Is there a complete gap above band 2 of a face-centred cubic lattice with space group Fd3̄m?

An atom in the infinite continuum has H = −∇² + V with

V = 3 [sin(x + y) sin z + cos(x − y) cos z] + 0.6 [cos(2x + 2y) − cos(2x − 2y) + cyclic].

Lengths are in units of a/2π and energies of (2πħ/a)²/2m, for a cube of side a. Reciprocal vectors G = (h, j, l) have integer entries that are all even or all odd, and |G|² = h² + j² + l². Bound Δ = min E₃(k) − max E₂(k), over the whole Brillouin zone of the primitive cell. “+ cyclic” adds the two images, under x → y → z → x, of all the terms before it in its sum.

Bounds are rounded outwards (lower ones down, upper ones up), and squared distances are rounded up. Percentages and bounds on Δ come from the printed numbers, unless marked “before rounding” or “by slope”.

Term by term V ≥ −(3×2 + 0.6×6) = −9.6, and subdividing the cell proves V ≥ v = −7.85. Treated as separate oscillators (uncertified), the wells give Δ ≈ 5.3.

well at (in units of π) | per primitive cell | V | curvatures κ | quanta √(2κ) | lowest level
(1/4, 1/4, 5/4) | 2 | −7.84 | 13.8, 13.8, 13.8 | 5.25, 5.25, 5.25 | 0.04
(1/4, 1/4, 1/4) | 2 | 0.64 | 5.36, 5.36, 5.36 | 3.27, 3.27, 3.27 | 5.55

Symmetry and time reversal leave 1/48 of the zone, a polyhedron with corners Γ = (0, 0, 0), L = (1/2, 1/2, 1/2), X = (1, 0, 0), U = (1, 1/4, 1/4), K = (3/4, 3/4, 0) and W = (1, 1/2, 0), where |k|² ≤ 5/4. Plane waves up to a cutoff give upper bounds. On the rest H(k) ≥ d(G) = (|G| − |k|max)² − 7.85. If every d exceeds 1.7, subtracting Σ V|G⟩⟨G|V/(d − 1.7) over them (Schur) gives a lower matrix, whose levels below 1.7 are lower bounds at every k. Where a coarse search puts the edges, the two matrices give:

G² up to | waves | least d | E₂ at Γ | E₃ at U
8 | 27 | (√11 − 1.12)² − 7.85 ≈ −3.0 | ≤ −0.17, no lower bound | ≤ 1.43, no lower bound
16 | 65 | (√19 − 1.12)² − 7.85 ≈ 2.6 | [−1.74, −0.63] | [0.03, 1.17]
27 | 169 | (√32 − 1.12)² − 7.85 ≈ 12.7 | [−0.7000, −0.6968] | [1.0782, 1.0841]
40 | 283 | (√43 − 1.12)² − 7.85 ≈ 21.7 | [−0.69822, −0.69806] | [1.08082, 1.08120]

With 283 waves, the symmetry points and corners show that Δ ≤ 1.09 + 0.7 = 1.79:

k | levels for V = 0 | lower bands, roughly | E₂ | E₃
Γ | 0, 3 (×8) | −1.9 | [−0.70, −0.69] | [1.60, 1.61]
L | 3/4 (×2), 11/4 (×6) | −1.6 | [−1.10, −1.09] | [1.33, 1.34]
X | 1 (×2), 2 (×4) | −1.4 | [−1.38, −1.37] | [1.22, 1.23]
W | 5/4 (×4) | −1.4 | [−1.38, −1.37] | [1.13, 1.14]
U | 9/8 (×3) | −1.5 | [−1.30, −1.29] | [1.08, 1.09]

In between, use that H(k) − |k|² is affine in k. Cut the domain into eight cells and freeze the two lowest states of each centre. Their top Ritz value is at least E₂ and convex in k, so the corners prove E₂ ≤ −0.19:

corners (worst 6 cells) | top Ritz value there
Γ, L, K, (1/2, 1/4, 0) | −0.19, −0.92, −1.05, −0.91
Γ, X, (1/2, 1/8, 1/8), (1/2, 1/4, 0) | −0.26, −1.07, −0.94, −0.93
Γ, L, (1/2, 1/8, 1/8), (1/2, 1/4, 0) | −0.34, −0.90, −0.91, −0.90
(1/2, 1/4, 0), L, K, W | −0.88, −0.82, −1.21, −1.24
(1/2, 1/4, 0), X, U, W | −0.82, −1.27, −1.25, −1.27
(1/2, 1/4, 0), L, U, W | −0.87, −0.83, −1.19, −1.23

For E₃, cut the domain afresh, and in each cell add to the lower matrix a large multiple of the projector on the centre's two lowest states. That has rank two, so the least eigenvalue μ is still at most E₃. For any point c, μ − |k − c|² is concave in k, so its least value at the corners bounds the whole cell. With rounded entries this gives E₃ ≥ 0.76:

corners (worst 6 cells) | μ there | c | squared distance to c | least difference
Γ, L, U, (1/2, 1/4, 0) | 1.15, 1.19, 0.97, 1.22 | (0.58, 0.14, 0.14) | 0.38, 0.27, 0.21, 0.04 | 0.76
(3/8, 3/8, 0), L, K, (1/2, 1/4, 0) | 1.22, 1.24, 0.93, 1.22 | (0.73, 0.73, 0.04) | 0.26, 0.32, 0.01, 0.29 | 0.92
Γ, X, (1/2, 1/8, 1/8), (1/2, 1/4, 0) | 1.23, 1.19, 1.31, 1.26 | (0.52, 0, 0) | 0.28, 0.24, 0.04, 0.07 | 0.95
(1/2, 1/4, 0), L, U, W | 1.19, 1.17, 1.03, 1.03 | (0.84, 0.45, 0.2) | 0.20, 0.21, 0.07, 0.07 | 0.96
(1/2, 1/4, 0), L, K, W | 1.18, 1.18, 1.01, 1.07 | (0.74, 0.61, 0.13) | 0.21, 0.21, 0.04, 0.10 | 0.97
Γ, L, (3/8, 3/8, 0), (1/2, 1/4, 0) | 1.28, 1.12, 1.23, 1.24 | (0.3, 0.3, 0.3) | 0.27, 0.12, 0.11, 0.14 | 1.00

Conversely, E₂ ≥ −0.69822 at Γ and E₃ ≤ 1.0627 at (21/32, 21/32, 0), found by the bisection below, so Δ ≤ 1.76092. The slack is the distance to that, as a share of its size. Now bisect the worst cell repeatedly, each half keeping its parent's bound if that is better. Here the corner values and distances aren't rounded. For comparison, the last column uses only that √(E + 7.85) has slope at most 1 in k, with at least as many cells.

cells | max E₂ ≤ | min E₃ ≥ | Δ ≥ | slack | time | Δ ≥, by slope
3 + 3 | 0.10 | 0.66 | 0.56 | 68% | 0.2 s | −6.32
8 + 8 | −0.19 | 0.77 | 0.96 | 45% | 0.6 s | −4.38
40 + 40 | −0.693 | 1.034 | 1.727 | 1.9% | 3.4 s | −1.20
40 + 200 | −0.6937 | 1.0617 | 1.7554 | 0.31% | 15 s | 0.35

So 1.7554 ≤ Δ ≤ 1.76092, and the gap is complete. Before rounding, the cutoff's uncertainty in the two levels behind the upper bound makes up 9.5% of this interval. Discarding the cells whose bounds rule them out puts the maximum within 0.07 of Γ and the minimum within 0.4 of (21/32, 21/32, 0), up to symmetry, so the gap is indirect. The symmetry points and corners alone overestimate Δ by at least 1.08 + 0.69 − 1.761 = 0.009. The oscillator estimate is about 3.0 times the gap.

The same proof at other depths gives:

V scaled by | max E₂ | min E₃ | Δ
0.25 | [2.40, 2.41] | [1.31, 1.32] | [−1.10, −1.08]
0.5 | [1.47, 1.48] | [1.39, 1.41] | [−0.09, −0.06]
0.75 | [0.42, 0.43] | [1.32, 1.33] | [0.89, 0.91]
1 | [−0.69822, −0.6937] | [1.0617, 1.0627] | [1.7554, 1.76092]

The gap opens between 0.5 and 0.75 times this depth.